A Schur complement for the Bose–Hubbard model on a hexagon

The bonds ⟨ij⟩ are 1–2, 1–6, 2–3, 3–4, 4–5, 5–6. N bosons have H = −Σ t(bᵢ†bⱼ + bⱼ†bᵢ) + Σ U nᵢ(nᵢ − 1)/2. Enclose the lowest eigenvalue E₀ for
  (a) N = 3; t = 1; U = 8
  (b) N = 3; t = 2; U = 1
  (c) N = 3; t = 1; U = 1

Bounds, including intermediate ones, are rounded outwards (lower ones down, upper ones up). Percentages come from the rounded numbers as printed.

(a) Use the symmetric wavefunction ψ of the N positions, labelled by the sites' occupations. A hop from a site with n bosons then carries a factor n. No off-diagonal element is positive, so by Perron–Frobenius some ground state is nonnegative and has every symmetry. Up to the site permutations (1 2 3 4 5 6) and (1 3)(4 6), the amplitudes (with their weights) are ψ₁ on 300000 (6), ψ₂ on 210000 (36), ψ₃ on 201000 (36), ψ₄ on 200100 (18), ψ₅ on 111000 (36), ψ₆ on 110100 (72), ψ₇ on 101010 (12). The weight w counts the configurations that share an amplitude, times N!/Π nᵢ!. H is symmetric for the squared norm Σ wψ², and ⟨H⟩ = Σ wψ(Hψ)/Σ wψ². On the amplitudes, H acts as
  (Hψ)₁ = 24ψ₁ − 6ψ₂
  (Hψ)₂ = −ψ₁ + 6ψ₂ − ψ₃ − 2ψ₅
  (Hψ)₃ = −ψ₂ + 8ψ₃ − ψ₄ − 2ψ₅ − 2ψ₆
  (Hψ)₄ = −2ψ₃ + 8ψ₄ − 4ψ₆
  (Hψ)₅ = −2ψ₂ − 2ψ₃ − 2ψ₆
  (Hψ)₆ = −ψ₃ − ψ₄ − ψ₅ − 2ψ₆ − ψ₇
  (Hψ)₇ = −6ψ₆

Single out ψ₆, which has the lowest diagonal entry. Call its index a, and write Hₐₖ for the coefficient of ψₖ in (Hψ)ₐ. The block Q of the other amplitudes has no positive off-diagonal element. So for any positive vector u, it exceeds the diagonal matrix of the ratios dₖ = (Qu)ₖ/uₖ by a sum of squares. Eliminating those amplitudes then proves H ≥ E, if E is below every dₖ and Σₖ HₐₖHₖₐ/(dₖ − E) ≤ Hₐₐ − E. With u = (1, …, 1) the ratios are 18, 2, 4, 6, −4, 0, and E = −5.3 passes:
  2/(4 + 5.3) + 4/(6 + 5.3) + 2/(−4 + 5.3) + 6/(0 + 5.3) ≤ 3.2396 ≤ −2 + 5.3 = 3.3.

With u = (1, 2, 3, 4, 6, 12) the ratios are 12, −2, 2, 13/2, −5/3, 0, and E = −4.64 passes:
  2/(2 + 4.64) + 4/(13/2 + 4.64) + 2/(−5/3 + 4.64) + 6/(0 + 4.64) ≤ 2.6261 ≤ −2 + 4.64 = 2.64.

For an upper bound, ψ = (0, 2, 4, 5, 8, 13, 16) has Hψ = (−12, −8, −17, −20, −38, −59, −78) and ⟨H⟩ = (−576 − 2448 − 1800 − 10944 − 55224 − 14976)/(144 + 576 + 450 + 2304 + 12168 + 3072) ≤ −4.5937. Second-order perturbation theory, Hₐₐ − Σₖ HₐₖHₖₐ/(Hₖₖ − Hₐₐ), gives −2 − 1/5 − 2/5 − 1 − 3 = −6.6, provably too low.

Hence −4.64 ≤ E₀ ≤ −4.5937, a gap of 1.0% of the trial energy's depth below the best unsymmetrized configuration (at 0). Numerically (uncertified) E₀ ≈ −4.5996, so the lower bound has 87% of the slack.

(b) Now
  (Hψ)₁ = 3ψ₁ − 12ψ₂
  (Hψ)₂ = −2ψ₁ − 3ψ₂ − 2ψ₃ − 4ψ₅
  (Hψ)₃ = −2ψ₂ + ψ₃ − 2ψ₄ − 4ψ₅ − 4ψ₆
  (Hψ)₄ = −4ψ₃ + ψ₄ − 8ψ₆
  (Hψ)₅ = −4ψ₂ − 4ψ₃ − 4ψ₆
  (Hψ)₆ = −2ψ₃ − 2ψ₄ − 2ψ₅ − 4ψ₆ − 2ψ₇
  (Hψ)₇ = −12ψ₆

Single out ψ₆. With u = (1, …, 1) the ratios are −9, −11, −7, −3, −8, 0, and E = −11.73 passes:
  8/(−7 + 11.73) + 16/(−3 + 11.73) + 8/(−8 + 11.73) + 24/(0 + 11.73) ≤ 7.7150 ≤ −4 + 11.73 = 7.73.

With u = (9, 10, 10, 10, 11, 12) the ratios are −31/3, −56/5, −37/5, −3, −80/11, 0, and E = −11.64 passes:
  8/(−37/5 + 11.64) + 16/(−3 + 11.64) + 8/(−80/11 + 11.64) + 24/(0 + 11.64) ≤ 7.6324 ≤ −4 + 11.64 = 7.64.

For an upper bound, ψ = (5, 6, 7, 7, 7, 8, 8) has Hψ = (−57, −70, −79, −85, −84, −90, −96) and ⟨H⟩ = (−1710 − 15120 − 19908 − 10710 − 21168 − 51840 − 9216)/(150 + 1296 + 1764 + 882 + 1764 + 4608 + 768) = −1801/156 ≤ −11.5448. Second-order perturbation theory gives −4 − 8/5 − 16/5 − 2 − 6 = −16.8, provably too low.

Hence −11.64 ≤ E₀ ≤ −11.5448, a gap of 0.82% of the trial energy's depth below the best unsymmetrized configuration (at 0). Numerically E₀ ≈ −11.5529, so the lower bound has 91% of the slack.

(c) Now
  (Hψ)₁ = 3ψ₁ − 6ψ₂
  (Hψ)₂ = −ψ₁ − ψ₂ − ψ₃ − 2ψ₅
  (Hψ)₃ = −ψ₂ + ψ₃ − ψ₄ − 2ψ₅ − 2ψ₆
  (Hψ)₄ = −2ψ₃ + ψ₄ − 4ψ₆
  (Hψ)₅ = −2ψ₂ − 2ψ₃ − 2ψ₆
  (Hψ)₆ = −ψ₃ − ψ₄ − ψ₅ − 2ψ₆ − ψ₇
  (Hψ)₇ = −6ψ₆

Single out ψ₆. With u = (1, …, 1) the ratios are −3, −5, −3, −1, −4, 0, and E = −5.76 passes:
  2/(−3 + 5.76) + 4/(−1 + 5.76) + 2/(−4 + 5.76) + 6/(0 + 5.76) ≤ 3.7431 ≤ −2 + 5.76 = 3.76.

With u = (6, 8, 9, 10, 10, 12) the ratios are −5, −43/8, −29/9, −4/5, −17/5, 0, and E = −5.63 passes:
  2/(−29/9 + 5.63) + 4/(−4/5 + 5.63) + 2/(−17/5 + 5.63) + 6/(0 + 5.63) ≤ 3.6214 ≤ −2 + 5.63 = 3.63.

For an upper bound, ψ = (4, 6, 7, 8, 8, 9, 10) has Hψ = (−24, −33, −41, −42, −44, −51, −54) and ⟨H⟩ = (−576 − 7128 − 10332 − 6048 − 12672 − 33048 − 6480)/(96 + 1296 + 1764 + 1152 + 2304 + 5832 + 1200) = −2119/379 ≤ −5.5910. Second-order perturbation theory gives −2 − 2/3 − 4/3 − 1 − 3 = −8, provably too low.

Hence −5.63 ≤ E₀ ≤ −5.5910, a gap of 0.70% of the trial energy's depth below the best unsymmetrized configuration (at 0). Numerically E₀ ≈ −5.5943, so the lower bound has 92% of the slack.